Temple's inequality by Wick ordering in two dimensions

A particle in two dimensions has H = −∇² + V with V = 2x⁴ + x² − xy/2 + y² (ħ²/2m = 1). E₀ is its lowest energy. Enclose E₀ from the mean and variance of H in a Gaussian.

Bounds are rounded outwards (lower ones down, upper ones up), and energy variances are rounded up. Gaps and percentages come from the rounded numbers as printed.

The ground state is unchanged by every reversal of coordinates that keeps V; let E₁ be the next such level. With V₀ = 9x²/4 + 49y²/64,
  V − V₀ = 2(x² − 7/16)² + (1/2)(x − y/2)² + 7y²/64 − 49/128
V₀'s first such excited state is the one that grows as y² times its Gaussian, at 3/2 + 7/8 + 7/4 + 7/4 = 47/8, so E₁ ≥ 47/8 − 49/128 > 27/5 = ρ. If E₁ ≥ ρ, then (H − E₀)(H − ρ) ≥ 0, so a state of mean energy η < ρ and variance σ² gives Temple's bounds η − σ²/(ρ − η) ≤ E₀ ≤ η.

If a Gaussian φ² gives x the variance α, the Wick powers :x²: = x² − α, :x³: = x³ − 3αx and :x⁴: = x⁴ − 6αx² + 3α² are orthogonal, with ⟨(:xⁿ:)²⟩ = n!αⁿ. Mixed powers are their products. In them, the constant term of Hφ/φ is η and the rest gives σ².

Take φ = e^(−x² − y²/2), with variances (1/4, 1/2). Then
  Hφ/φ = 2x⁴ − 3x² − xy/2 + 3
    = 2:x⁴: − (1/2):xy: + 21/8
  σ² = 2²(3/32) + (1/2)²(1/8) ≤ 0.407
with 92% of that from :x⁴:. So η = 21/8 and E₀ ≥ 21/8 − 0.407/(27/5 − 21/8) = 1487/600 > 2.478.

So 2.478 ≤ E₀ ≤ 2.625, a gap of 5.6% of the zero-point energy. Numerically (uncertified) E₀ ≈ 2.6020. On the same scale the lower bound misses it by 4.8%, and the upper by 0.88%.